A Lovász matrix for seven Pauli strings on four qubits

Each site has a spin ½ with Pauli matrices X, Y, Z, and a string is a product of these. Enclose the lowest eigenvalue E₀ of
  (a) H = 2Y₁Z₂ + Z₁X₃ + 2Z₁Z₃ − Z₃X₄ − 2Y₁Z₂Z₃ − 2Z₁X₃Z₄ − 3Z₂X₃X₄
  (b) H = 3Y₁Z₂ − 3Z₁X₃ − 3Z₁Z₃ − 2Z₃X₄ − Y₁Z₂Z₃ + 2Z₁X₃Z₄ − Z₂X₃X₄

Bounds are rounded outwards (lower ones down, upper ones up). Percentages come from the rounded numbers as printed.

(a) These terms anticommute:
  Y₁Z₂ with Z₁X₃, Z₁Z₃, Z₁X₃Z₄
  Z₁X₃ with Z₁Z₃, Z₃X₄
  Z₁Z₃ with Y₁Z₂Z₃, Z₁X₃Z₄, Z₂X₃X₄
  Z₃X₄ with Z₂X₃X₄
  Y₁Z₂Z₃ with Z₂X₃X₄
  Z₁X₃Z₄ with Z₂X₃X₄
On any set of mutually anticommuting strings P, Σ⟨P⟩² ≤ 1, because the operator Σ⟨P⟩P has the mean Σ⟨P⟩² and squares to that same number. These inequalities can be added with weights. The weighted sets
  1 × {Y₁Z₂, Z₁X₃, Z₁Z₃}
  4 × {Z₁Z₃, Y₁Z₂Z₃, Z₂X₃X₄}
  1 × {Z₁X₃, Z₃X₄}
  1 × {Z₃X₄, Z₂X₃X₄}
  3 × {Y₁Z₂, Z₁Z₃, Z₁X₃Z₄}
  1 × {Z₁Z₃, Z₁X₃Z₄, Z₂X₃X₄}
add up to 4⟨Y₁Z₂⟩² + 2⟨Z₁X₃⟩² + 9⟨Z₁Z₃⟩² + 2⟨Z₃X₄⟩² + 4⟨Y₁Z₂Z₃⟩² + 4⟨Z₁X₃Z₄⟩² + 6⟨Z₂X₃X₄⟩² ≤ 11. By Cauchy–Schwarz, with each squared coupling divided by its coefficient in that sum,
  ⟨H⟩² ≤ 11·(4/4 + 1/2 + 4/9 + 1/2 + 4/4 + 4/4 + 9/6) = 1177/18,
so E₀ ≥ −8.0864.

The strings Z₃X₄, Z₂X₃X₄, Z₁X₃Z₄, Y₁Z₂, Z₁X₃ form an odd cycle in which only neighbours anticommute, so such sets need not be optimal. Write H = Σ hₖPₖ, in the order of H's terms. For a real symmetric N ⪰ 0, the operator Σ NₖₗPₖPₗ is a sum of squares, and the entries of anticommuting pairs drop out of it. With Nₖₗ = −3hₖhₗ for commuting pairs, take N =
  [20, 5, 3, 6, 12, −10, 18]
  [5, 11, −3, −7, 6, 6, 9]
  [3, −3, 3, 6, −2, −3, 1]
  [6, −7, 6, 14, −6, −6, 2]
  [12, 6, −2, −6, 21, −12, 12]
  [−10, 6, −3, −6, −12, 19, −5]
  [18, 9, 1, 2, 12, −5, 19]
It is positive semidefinite, since
  xᵀNx = (1/3)(3x₁ − 3x₂ + 3x₃ + 6x₄ − 2x₅ − 3x₆ + x₇)² + (1/2)(−x₂ + 2x₄ − 2x₅)² + (1/30)(16x₁ + 15x₂ + 6x₅ + 6x₆ + 20x₇)² + (1/48)(19x₁ + 26x₅ − 24x₆ + 16x₇)² + (1/280)(−7x₁ − 22x₅ + 28x₆)² + (1/1776)(37x₁ − 2x₅)² + (169/259)x₅².
All cross terms cancel in 3H² + Σ NₖₗPₖPₗ = 3·27 + 107. So H² ≤ 188/3 and E₀ ≥ −7.9163.

For an upper bound, take these blocks side by side (unnormalized, with Z = 1 on ↑):
  |↑↑↑⟩ − 3|↑↑↓⟩ − 4|↑↓↑⟩ + 6|↑↓↓⟩ − 3i|↓↑↑⟩ − 2i|↓↑↓⟩ + 2i|↓↓↑⟩ − 4i|↓↓↓⟩ on sites 1, 3 and 4, with ⟨Y₁⟩ = −58/95, ⟨Y₁Z₃⟩ = ⟨Z₃X₄⟩ = 14/19, ⟨Z₁X₃⟩ = −48/95, ⟨Z₁Z₃⟩ = −7/19, ⟨X₃X₄⟩ = 52/95, ⟨Z₁X₃Z₄⟩ = 56/95
  |↑⟩ on site 2, with ⟨Z₂⟩ = 1
A term's mean is the product of its parts' means in the blocks. This gives ⟨H⟩ = 2·(−58/95) − 48/95 + 2·(−7/19) − 14/19 − 2·(14/19) − 2·(56/95) − 3·(52/95) = −712/95 ≤ −7.4947.

Hence −7.9163 ≤ E₀ ≤ −7.4947, a gap of 5.6% of the trial energy's depth below the spectrum's mean (at 0). Numerically (uncertified) E₀ ≈ −7.5132, so the lower bound has 96% of the slack.

(b) The weighted sets
  4 × {Y₁Z₂, Z₁X₃, Z₁Z₃}
  3 × {Z₁Z₃, Y₁Z₂Z₃, Z₂X₃X₄}
  5 × {Z₁X₃, Z₃X₄}
  6 × {Y₁Z₂, Z₁Z₃, Z₁X₃Z₄}
add up to 10⟨Y₁Z₂⟩² + 9⟨Z₁X₃⟩² + 13⟨Z₁Z₃⟩² + 5⟨Z₃X₄⟩² + 3⟨Y₁Z₂Z₃⟩² + 6⟨Z₁X₃Z₄⟩² + 3⟨Z₂X₃X₄⟩² ≤ 18. By Cauchy–Schwarz,
  ⟨H⟩² ≤ 18·(9/10 + 9/9 + 9/13 + 4/5 + 1/3 + 4/6 + 1/3) = 5529/65,
so E₀ ≥ −9.2229.

With Nₖₗ = −3hₖhₗ for commuting pairs, take N =
  [21, 1, −11, 18, 9, 11, 9]
  [1, 25, −8, 14, −9, 18, −9]
  [−11, −8, 11, −18, 3, −7, −2]
  [18, 14, −18, 30, −6, 12, 3]
  [9, −9, 3, −6, 19, 6, 7]
  [11, 18, −7, 12, 6, 24, −2]
  [9, −9, −2, 3, 7, −2, 8]
It is positive semidefinite, since
  xᵀNx = (1/8)(9x₁ − 9x₂ − 2x₃ + 3x₄ + 7x₅ − 2x₆ + 8x₇)² + (1/168)(−35x₁ − 41x₂ + 42x₃ − 69x₄ + 19x₅ − 30x₆)² + (1/420)(7x₁ + 15x₂ + 15x₄ − 23x₅ + 12x₆)² + (1/39)(7x₁ + 13x₂ + 13x₅ + 24x₆)² + (1/1155)(47x₁ + 77x₅ + 57x₆)² + (1/218218)(173x₁ + 218x₆)² + (35/218)x₁².
All cross terms cancel in 3H² + Σ NₖₗPₖPₗ = 3·37 + 138. So H² ≤ 83 and E₀ ≥ −√83 ≥ −9.1105.

For an upper bound, take these blocks side by side:
  2i|↑↑↑⟩ + 3i|↑↑↓⟩ − 2i|↑↓↑⟩ + 4i|↑↓↓⟩ + |↓↑↑⟩ − 3|↓↑↓⟩ − 4|↓↓↑⟩ + 7|↓↓↓⟩ on sites 1, 3 and 4, with ⟨Y₁⟩ = −29/54, ⟨Y₁Z₃⟩ = 43/54, ⟨Z₁X₃⟩ = 11/18, ⟨Z₁Z₃⟩ = 4/9, ⟨X₃X₄⟩ = 7/18, ⟨Z₃X₄⟩ = 13/18, ⟨Z₁X₃Z₄⟩ = −11/18
  |↑⟩ on site 2, with ⟨Z₂⟩ = 1
This gives ⟨H⟩ = 3·(−29/54) − 3·(11/18) − 3·(4/9) − 2·(13/18) − 43/54 + 2·(−11/18) − 7/18 = −233/27 ≤ −8.6296.

Hence −9.1105 ≤ E₀ ≤ −8.6296, a gap of 5.6% of the trial energy's depth below the spectrum's mean (at 0). Numerically E₀ ≈ −8.6701, so the lower bound has 92% of the slack.